Boundary terms in a cluster bound for the Hubbard model on the two-leg ladder with flux π at n = 3/8

Spin-½ electrons move on an infinite one-dimensional lattice with sites A and B in each cell. Each cell's bonds, with the far end's cell offset in brackets, are of two types:
  α: A–A(1), with t = 1; B–B(1), with t = −1
  β (rungs): A–B, with t = 0.7
Each site has three bonds.

  H = −Σ_bonds t T_ij + Σ_sites U d_i,

with T_ij = Σ_σ (c†_iσ c_jσ + h.c.), n_i = n_i↑ + n_i↓ and d_i = n_i↑ n_i↓. Here U = 4. There are n = 3/8 electrons per site, or 3/4 per cell, and e is the ground-state energy per site.

Take the cluster A0 B0 A1 B1 A2 B2, with sites numbered 1 to 6 in that order. Sites are named by position, so B1 is site B of cell 1. Which equalities between the means of equivalent operators raise its lower bound on e most, once the weights of H's own terms are optimized?

Bounds are rounded outwards (lower ones down, upper ones up). Gaps and percentages come from the printed numbers.

Averaging a ground state over the lattice's symmetries keeps its energy and gives equivalent terms equal means. All sites are equivalent. Symmetries may change signs of c, so within a type a hopping on a bond of opposite t counts with a minus sign. So if a cluster operator h has the same total coefficient, for each type of term, as one cell of H − μ Σ n_i, then 2e − 0.75μ = ⟨h⟩, which is at least the lowest level λ of h over all sectors of particle number and Sᶻ. Each bound has its own best μ, and a cluster's means refer to a mixture of the lowest states of h with the right density. The cluster has the bonds α 13 24 35 46, β 12 34 56. Equal weights give
  h = −0.5(T_13 + T_35) + 0.5(T_24 + T_46) − (7/30)(T_12 + T_34 + T_56) + (4/3)(d_1 + d_2 + d_3 + d_4 + d_5 + d_6) − μ[(1/3)(n_1 + n_2 + n_3 + n_4 + n_5 + n_6)],
and e ≥ −0.80168 at μ ≈ −1.37. The largest sector has 400 states. Some of the means that should agree are (uncertified)
  n_1 0.298, n_2 0.298, n_3 0.529, n_4 0.529.
The optimized weights, at μ = −1.46, round to
  h = −(T_13 + T_35)/2 + (T_24 + T_46)/2 − 0.4(T_12 + T_56)/2 − 0.3 T_34 + 2.55(d_1 + d_5)/2 + 2.56(d_2 + d_6)/2 + 1.44 d_3 + 1.45 d_4 + 0.64(n_1 + n_5)/2 + 0.64(n_2 + n_6)/2 + 0.82 n_3 + 0.82 n_4.
With 0, 1, 2, … electrons the lowest levels are about 0.00, −0.25, −0.433, −0.432, −0.33, 0.22, 0.95, 2.33, 3.92, 6.07, 8.29, 10.94, 13.84. The proved minimum gives e ≥ [−0.43314 − 1.46 × 0.75]/2 = −0.76407. A separate certificate, not shown, has less rounded coefficients, and its own minimum over all particle numbers gives −0.76394.

Upper bounds come from trial states. Uncorrelated sites, filled at random so as to minimize just the on-site terms, have energy 0. A Hartree–Fock state (local spins up to 0.19, a net spin of 0.19 per site) gives e ≤ −0.64716. Matrix-product states of bond dimension 16, 40 and 100 give e ≤ −0.66066, −0.67541 and −0.68178. A gap is the distance from a lower bound to −0.68178, relative to the energy 0.68178 gained over the uncorrelated sites.

If operators F and G are equivalent in the lattice, a multiple of F − G may be added to h, and the best one forces ⟨F⟩ = ⟨G⟩. The sign changes can also make a mean vanish. Such operators are left out here, although forcing them to zero may gain more than any of these relations. Below, operators are averaged over the permutations generated by (1 5)(2 6). We write S_i for the spin at i, Y_ij = Σ_σ (c†_iσ c_jσ + h.c.)(n_i,−σ − n_j,−σ)², S_ij = ½ c†_i σ c_j + h.c. (σ being the Pauli matrices) and R_kij = c†_k↑ c†_k↓ (c_i↓ c_j↑ + c_j↓ c_i↑) + h.c. For the five types of operator whose means disagree most, among simple ones on up to three orbitals, imposing just the most violated relation gives
  n_3 T_12 − n_2 T_34, with mean 0.038: e ≥ −0.75941;
  −n_2 T_14 + n_4 T_23, with mean 0.036: e ≥ −0.76069;
  Y_12 − Y_34, with mean 0.035: e ≥ −0.76067;
  S_2·S_34 − S_3·S_12, with mean 0.029: e ≥ −0.75810;
  −S_4·S_23 − S_1·S_23, with mean 0.028: e ≥ −0.75944.
Each step below makes such trials and keeps the best, reoptimizing all coefficients. An arrow is a translation, and ~ another symmetry.
step | F | G | their sites | ⟨F⟩, ⟨G⟩ before | both after | lower bound | its rise as a share of the starting gap
1 | S_2·S_34 | S_3·S_12 | B0 A1 B1 ~ A1 A0 B0 | 0.026, −0.003 | 0.005 | −0.75810 | 7.1%
2 | R_123 | R_314 | A0 B0 A1 ~ A1 A0 B1 | 0.020, 0.009 | 0.016 | −0.75768 | 0.5%
3 | S_1·S_34 | S_4·S_12 | A0 A1 B1 ~ B1 A0 B0 | 0.011, 0.005 | 0.007 | −0.75737 | 0.4%
4 | −R_214 | −R_423 | B0 A0 B1 ~ B1 B0 A1 | 0.021, 0.016 | 0.019 | −0.75726 | 0.1%
5 | n_3 n_4 | n_1 n_2 | A1 B1 → A0 B0 | 0.130, 0.125 | 0.128 | −0.75719 | 0.1%

At step 3 the largest mismatch, 0.007 between −n_2 T_14 and n_3 T_14, would have gained 0.00008, against 0.00031 for the one kept.

Optimizing the weights of H's terms imposes 8 relations and gives −0.76394. Whole families, with P_ij = c†_i↑ c†_i↓ c_j↓ c_j↑ + h.c. and X_ij = Σ_σ (c†_iσ c_jσ + h.c.) n_i,−σ, add to that:
family | more relations | lower bound | share of that gap closed
+ n_k T_ij | 19 | −0.75734 | 8.0%
+ S_k·S_ij | 19 | −0.75745 | 7.9%
+ X_ij | 11 | −0.75745 | 7.9%
+ R_kij | 19 | −0.75886 | 6.2%
+ Y_ij | 3 | −0.76067 | 4.0%
+ n_k S_i·S_j | 19 | −0.76153 | 2.9%
+ S_i·S_j | 4 | −0.76306 | 1.1%
+ P_ij | 4 | −0.76316 | 0.9%
+ n_i n_j | 4 | −0.76377 | 0.2%
+ n_k n_i n_j | 7 | −0.76377 | 0.2%
+ n_i d_j | 11 | −0.76387 | 0.1%
+ d_k T_ij | 19 | −0.76387 | 0.1%
+ the families on up to two orbitals together | 42 | −0.75729 | 8.1%
The first eight families' largest mismatches at the optimized weights are n_3 T_12 0.111 against n_2 T_34 0.073; S_2·S_34 0.026 against S_3·S_12 −0.003; X_32 0.016 against −X_23 −0.008; R_123 0.018 against R_314 −0.003; Y_12 0.028 against Y_34 −0.007; n_1 S_2·S_3 0.001 against n_3 S_1·S_4 −0.002; S_3·S_4 0.026 against S_1·S_2 0.018; P_12 0.001 against P_34 −0.003.
The families T_ij, d_i d_j and d_k S_i·S_j, with 24 relations in all, gain next to nothing alone and have no row.

Result: −0.75719 ≤ e ≤ −0.68178, a gap of 11%. The lower bound comes from step 5, by a separate certificate that is not shown. The best mean-field energy found, −0.64716, is too high by 0.03462 to 0.11003.